The ground-state spin of Ni₁₀ as a 10-site fragment of the face-centred cubic lattice

All 10 sites are Ni²⁺ (s = 1). H = Σ J Sᵢ·Sⱼ over 20 bonds (model values, cm⁻¹):
J = 10 on 1–2, 1–3, 1–9, 2–9, 3–9
J = 8 on 2–7, 3–8, 4–7, 5–7, 5–8, 6–8, 7–10, 8–10
J = −8 on 1–5, 1–7, 1–8, 5–10, 7–9, 8–9, 9–10
Without diagonalizing, which total spin from 0 to 10 has the least energy E(S)? M is the total Sᶻ.

Bounds are rounded outwards (lower ones down, upper ones up). Differences and the percentage come from the printed bounds.

Lieb–Mattis fails on the loop 1–2–9–1, with its 3 antiferromagnetic bonds. A best collinear state turns 2…6, 10 down and frustrates 1–5, 1–9, 9–10, for an energy −170 + 2×26 = −118 and |M| = 2.

S(A) sums the spins on the sites A, and a ⊗ b → c gives the sizes of two spins and of their sum. In a coupled state Sᵢ acts as gᵢS(A) (projection theorem), with g = 1 at first. Joining A to B adds the energy K times the product S(A)·S(B), where K = Σ J gᵢgⱼ over the bonds between them:
  Align S(2,3,4,6) to 4: g = 1/4.
  Align S(7,8) to 2: g = 1/2.
  S(2,3,4,6) with S₉, 4 ⊗ 1 → 3: product (12 − 20 − 2)/2 = −5, K = 2×10×(1/4) = 5, energy −25; g scales by (20 − 5)/12 = 5/4 and −1/4.
  S(2,3,4,6,9) with S₁₀, 3 ⊗ 1 → 4: product (20 − 12 − 2)/2 = 3, K = −8×(−1/4) = 2, energy 6; g scales by (12 + 3)/20 = 3/4 and 1/4.
  S₁ with S(2,3,4,6,9,10), 1 ⊗ 4 → 3: product (12 − 2 − 20)/2 = −5, K = 2×10×(15/64) + 10×(−3/16) = 2.8125, energy −14.0625; g scales by (2 − 5)/12 = −1/4 and 5/4.
  S(1,2,3,4,6,9,10) with S₅, 3 ⊗ 1 → 4: product (20 − 12 − 2)/2 = 3, K = −8×(−1/4) − 8×(5/16) = −0.5, energy −1.5; g scales by (12 + 3)/20 = 3/4 and 1/4.
  S(1…6,9,10) with S(7,8), 4 ⊗ 2 → 2: product (6 − 20 − 6)/2 = −10, K = −2×8×(−3/16)×(1/2) + 4×8×(225/1024)×(1/2) + 2×8×(1/4)×(1/2) − 2×8×(−45/256)×(1/2) + 2×8×(15/64)×(1/2) = 659/64, energy −3295/32.
So min E ≤ −25 + 6 − 14.0625 − 1.5 − 3295/32 = −4401/32, with S = 2. A matrix-product state certifies E(2) ≤ −145.31. Any sector with a lower bound above that is out.

Split H − 32M into solvable pieces, whose minima add up to a lower bound. M′ is a piece's own M:
  −8 S₁·S₅ is least at 1 ⊗ 1 → 2: 8×(−1) = −8; likewise S₉·S₁₀
  −8 S₁·S₇ is least at 1 ⊗ 1 → 2: 8×(−1) = −8; likewise S₁·S₈, S₇·S₉ and S₈·S₉
  6 S₂·S₇ − 6M′ is least at 1 ⊗ 1 → 0: 6×(−2) − 6×0 = −12; likewise S₃·S₈
  −8 S₅·S₁₀ is least at 1 ⊗ 1 → 2: 8×(−1) = −8
  2 S₇·S(2,4) − 4M′ is least at 1 ⊗ 2 → 1: 2×(−3) − 4×1 = −10; likewise S₈·S(3,6)
  (4/3) S₇·S(4,5) − (8/3)M′ is least at 1 ⊗ 2 → 1: (4/3)×(−3) − (8/3)×1 = −20/3; likewise S₇·S(4,10), S₈·S(5,6) and S₈·S(6,10)
  (10/3) S₇·S(4,5,10) − 10M′ is least at 1 ⊗ 3 → 2: (10/3)×(−4) − 10×2 = −100/3; likewise S₈·S(5,6,10)
  (5/2) S(1,2,9)² − 10M′ is least at spin 1: (5/2)×2 − 10×1 = −5; likewise S(1,3,9)²
  5 S(1,9)·S(2,3) − 12M′ is least at 2 ⊗ 2 → 2: 5×(−3) − 12×2 = −39
  (10/3) S(5,10)·S(7,8) − (20/3)M′ is least at 2 ⊗ 2 → 1: (10/3)×(−5) − (20/3)×1 = −70/3
Bonds in several pieces get their full J: 2×5 = 10 on 1–2, 1–9; 6 + 2 = 8 on 2–7; 10/3 + 2 + 2×4/3 = 8 on 4–7; 2×10/3 + 4/3 = 8 on 5–7 (and bonds equivalent by symmetry). The pieces' fields total 12 + 2×10 = 32 on 1, 9; 12 + 10 + 6 + 4 = 32 on 2, 3; 10 + 4 + 2×8/3 = 58/3 on 4, 6; 2×10 + 20/3 + 2×8/3 = 32 on 5, 10; 10 + 20/3 + 6 + 4 + 2×8/3 = 32 on 7, 8. The field missing on single spins costs at most 2×(38/3)×1 = 76/3. Subtract the squares' s(s+1) terms, 30. The sum is −2×8 − 4×8 − 2×12 − 8 − 2×10 − 4×20/3 − 2×100/3 − 2×5 − 39 − 70/3 − 76/3 − 30 = −321, so at M = S, E(S) ≥ −321 + 32S. That reaches −145.31 at S ≈ 5.49, and excludes S ≥ 6.

A moment bound minimizes ⟨H⟩ requiring only ⟨O†O⟩ ≥ 0 for spin polynomials O of a given degree (at degree 3, scalars and vectors on connected sites), and that S² acts as S(S+1) in the moments used. Optimality adds two facts about a sector's lowest state: ⟨[H, Sᵢ·Sⱼ×Sₖ]⟩ = 0, and ⟨[O, [H, O]]⟩ ≥ 0 for O = Σ c Sᵢ·Sⱼ. Certified bounds on E(S) (costs are for S = 2), with a dash where one wasn't run:
S | multiplets | degree 1 (19 moments, <0.1 s) ≥ | degree 2 (344, 0.2 s) ≥ | + optimality (344, 0.4 s) ≥ | + degree 3 (1940, 6 s) ≥ | trial ≤
0 | 603 | −208.89 | −133.85 | – | – | –
1 | 1585 | −223.21 | −140.74 | −140.39 | −138.98 | −138.72
2 | 2025 | −232.84 | −146.73 | −146.45 | −145.41 | −145.31
3 | 1890 | −233.25 | −141.70 | −141.09 | −139.32 | −139.11
4 | 1398 | −226.02 | −131.58 | – | – | –
5 | 837 | −214.74 | −115.79 | – | – | –
The spins not listed are already excluded.

Degree 1 removes none; degree 2 removes S = 0, 1, 3, 4 and 5. E(2) is enclosed to 0.1 cm⁻¹ (0.069% of 145.31). So the ground state has S = 2, as the collinear state suggests. The lowest level of another spin lies between −139.32 + 145.31 = 5.99 and −139.11 + 145.41 = 6.3 cm⁻¹ higher.

Uncertified mean ⟨Sᶻᵢ⟩ at M = S = 2 in the last relaxation (trial state in brackets): −0.49 (−0.50) on {1,9}, 0.49 (0.50) on {2,3}, 0.80 (0.80) on {4,6}, 0.83 (0.83) on {5,10}, −0.63 (−0.63) on {7,8}.